The best shape of cluster for the spinless t–V model on the Union Jack lattice at n = 1/6

Spinless fermions move on an infinite two-dimensional lattice with sites A and B in each cell. Each cell's bonds, with the far end's cell offset in brackets, are of two types:
  α (half-diagonals): A–B, B–A(1,0), B–A(0,1), B–A(1,1)
  β (sides): A–A(1,0), A–A(0,1)
Coordination numbers are 8 for A, and 4 for B.

  H = Σ_bonds [−t T_ij + V n_i n_j],

with T_ij = c†_i c_j + h.c. and n_i = c†_i c_i. Here t = 1 and V = 1. There are n = 1/6 fermions per site, or 1/3 per cell, and e is the ground-state energy per site.

Which of these clusters of six sites gives the highest lower bound on e? Sites are named by position, so B10 is site B of cell (1,0).
  (a) A00 A01 B01 A12 B21 A22
  (b) A00 B00 B02 A03 A11 A12
  (c) A01 A02 B02 A10 A11 B11
  (d) A00 A01 B01 A10 A11 A21
  (e) A01 B01 A02 B10 A11 B11
  (f) B00 A01 B01 B10 A11 B11
  (g) A00 B00 A01 B01 A02 A11
  (h) B00 A01 B01 A10 B10 A11
  (i) A00 B00 A01 B01 A10 A11

Bounds are rounded outwards (lower ones down, upper ones up). Gaps come from the printed numbers.

Averaging a ground state over the lattice's symmetries keeps its energy and gives equivalent terms equal means. So if a cluster operator h has the same total coefficient, for each type of term, as one cell of H − μ Σ n_i, then 2e − (1/3)μ = ⟨h⟩, which is at least the lowest level λ of h over all sectors of particle number. Each bound has its own best μ, and a cluster's means refer to a mixture of the lowest states of h with the right density. A cell has four α bonds and two β bonds, so with the sites numbered as listed, equal weights are:
cluster | bonds | shape | weight of a bond (α, β) | of a site (A, B)
(a) | α 23 34 56, β 12 46 | path | 4/3, 1 | 1/4, 1/2
(b) | α 12 25 34 36, β 56 | path | 1, 2 | 1/4, 1/2
(c) | α 23 56, β 12 15 45 | tree | 2, 2/3 | 1/4, 1/2
(d) | α 23 35, β 12 14 25 45 56 | triangle, 4-ring, one dangling site | 2, 2/5 | 1/5, 1
(e) | α 12 23 25 45 56, β 13 15 | two triangles, two dangling sites | 4/5, 1 | 1/3, 1/3
(f) | α 12 15 23 35 45 56, β 25 | two triangles, two dangling sites | 2/3, 2 | 1/2, 1/4
(g) | α 12 23 26 34 45 46, β 13 35 36 | four triangles | 2/3, 2/3 | 1/4, 1/2
(h) | α 12 14 16 23 36 45 56, β 26 46 | four triangles | 4/7, 1 | 1/3, 1/3
(i) | α 12 23 25 26 34 46, β 13 15 36 56 | five triangles | 2/3, 1/2 | 1/4, 1/2

Upper bounds come from trial states. Uncorrelated sites, filled at random, have energy 1/12. A Hartree–Fock state with about equal densities on equivalent sites gives e ≤ −0.6753. Separate strips holding 13/15 of the bonds, in matrix-product states of bond dimension 50, give e ≤ −0.6205. A gap is the distance from a lower bound to −0.6753, relative to the energy 1/12 + 0.6753 ≈ 0.7586 gained over the uncorrelated sites.

Each bound is at its best μ. N lists the particle numbers in one optimal mixture, with uncertified probabilities.
cluster | equal weights | optimized weights | gap | N | seconds
(a) | −1.1196 | −1.0509 | 50% | 1 (0.88), 2 (0.12) | 0.1
(b) | −1.3031 | −1.0561 | 50% | 1 (0.87), 2 (0.13) | <0.1
(c) | −1.1629 | −1.0516 | 50% | 1 (0.88), 2 (0.12) | <0.1
(d) | −1.2852 | −1.0085 | 44% | 1 (0.90), 2 (0.10) | 0.1
(e) | −1.1873 | −1.0787 | 53% | 1 | <0.1
(f) | −1.1145 | −1.0787 | 53% | 0 (0.15), 1 (0.85) | <0.1
(g) | −1.0790 | −1.0088 | 44% | 1 (0.95), 2 (0.05) | <0.1
(h) | −1.1287 | −1.0787 | 53% | 1 | <0.1
(i) | −1.0450 | −1.0028 | 43% | 1 (0.97), 2 (0.03) | <0.1

Cluster (i) is best either way. Reweighting helps (d) most, by 0.2767.

The weights of (h), at μ = −6.47, round to
  h = −1.28(T_12 + T_14)/2 − 0.18 T_16 − 1.46(T_23 + T_45)/2 − 1.08(T_36 + T_56)/2 − 2(T_26 + T_46)/2 + 1.15(n_1 n_2 + n_1 n_4)/2 + 0.57 n_1 n_6 + 1.14(n_2 n_3 + n_4 n_5)/2 + 1.14(n_3 n_6 + n_5 n_6)/2 + 2(n_2 n_6 + n_4 n_6)/2 + 3.69(n_2 + n_4)/2 + 2.78 n_6 + 2.36 n_1 + 4.11(n_3 + n_5)/2.
With 0, 1, 2, … fermions the lowest levels are about 0.000, −0.001, 1.41, 4.08, 7.56, 11.76, 18.94. The proved minimum gives e ≥ [−0.0008 − 6.47 × 1/3]/2 ≥ −1.0788. Keeping more decimals of the minimum gives −1.0787.

The weights of (d), at μ = −3.84, round to
  h = −2.13 T_23 − 1.87 T_35 − 0.67 T_12 − 0.31 T_14 + 0.37 T_25 − 0.32 T_45 − 1.07 T_56 + 1.43 n_2 n_3 + 2.57 n_3 n_5 − 0.33 n_1 n_2 − 0.19 n_1 n_4 + 1.6 n_2 n_5 + 1.5 n_4 n_5 − 0.58 n_5 n_6 + 0.35 n_1 + 1.36 n_2 − 0.15 n_4 + 1.8 n_5 + 0.48 n_6 + 3.84 n_3.
The levels are about 0.00, −0.737, −0.739, −0.64, −0.06, 3.70, 13.68. The proved minimum gives e ≥ [−0.7386 − 3.84 × 1/3]/2 = −1.0093. A separate certificate, not shown, has less rounded coefficients, and its own minimum over all particle numbers gives −1.0085.

For (i), at μ = −1.1, h is the sum over rows of the coefficient times the average of the operators.
operators | equal share | mean at equal shares (uncertified) | optimized coefficient, rounded
T_ij on α bonds, total −4:
  T_12, T_25 | 1/3 | 0.36 | −0.68
  T_23, T_26 | 1/3 | 0.44 | −1.05
  T_34, T_46 | 1/3 | 0.25 | −2.27
T_ij on β bonds, total −2:
  T_13, T_56 | 1/2 | 0.33 | −1.61
  T_15 | 1/4 | 0.28 | −0.54
  T_36 | 1/4 | 0.42 | 0.15
n_i n_j on α bonds, total 4:
  n_1 n_2, n_2 n_5 | 1/3 | 0.0002 | 0.98
  n_2 n_3, n_2 n_6 | 1/3 | 0.0009 | 1.54
  n_3 n_4, n_4 n_6 | 1/3 | 0.0004 | 1.48
n_i n_j on β bonds, total 2:
  n_1 n_3, n_5 n_6 | 1/2 | 0.001 | 0.76
  n_1 n_5 | 1/4 | 0.00 | 0.55
  n_3 n_6 | 1/4 | 0.00 | 0.69
n_i on A, total 1.1:
  n_1, n_5 | 1/2 | 0.14 | 0.06
  n_3, n_6 | 1/2 | 0.21 | 1.04
n_i on B, total 1.1:
  n_2 | 1/2 | 0.24 | 0.22
  n_4 | 1/2 | 0.08 | 0.88
The levels are about 0.00, −1.639, −1.639, −1.19, 0.58, 3.48, 8.20. The proved minimum gives e ≥ [−1.6390 − 1.1 × 1/3]/2 ≥ −1.0029. A separate certificate with less rounded coefficients gives −1.0028. Equal weights let ⟨T_23⟩ exceed ⟨T_34⟩ by 0.19, and the optimum brings both to about 0.33.

The gap 0.3275 of (i) splits among the terms of H by the difference of their uncertified means:
term | coefficient per site | mean in the bound | in the best trial state | part of the gap
T_ij on α bonds | −2 | 0.3268 | 0.2418 | 0.1700
T_ij on β bonds | −1 | 0.3521 | 0.2439 | 0.1082
n_i n_j on α bonds | 2 | 0.0006 | 0.0112 | 0.0212
n_i n_j on β bonds | 1 | 0.0017 | 0.0297 | 0.0280
These approximate parts add up to 0.3274.

Two shapes can share H, each adding its own λ. Pairing (i) with (d) gives −1.0024, and pairing it with (a), (b), (c), (e), (f), (g) or (h) gains nothing at this precision.

Result: −1.0024 ≤ e ≤ −0.6753, a gap of 43%. The lower bound comes from pairing (i) with (d), by a separate certificate that is not shown.

With V set to zero, the optimized bounds become (a) −1.0539, (b) −1.0585, (c) −1.0551, (d) −1.0139, (e) −1.0787, (f) −1.0787, (g) −1.0145, (h) −1.0787 and (i) −1.0071, so the lead is unchanged.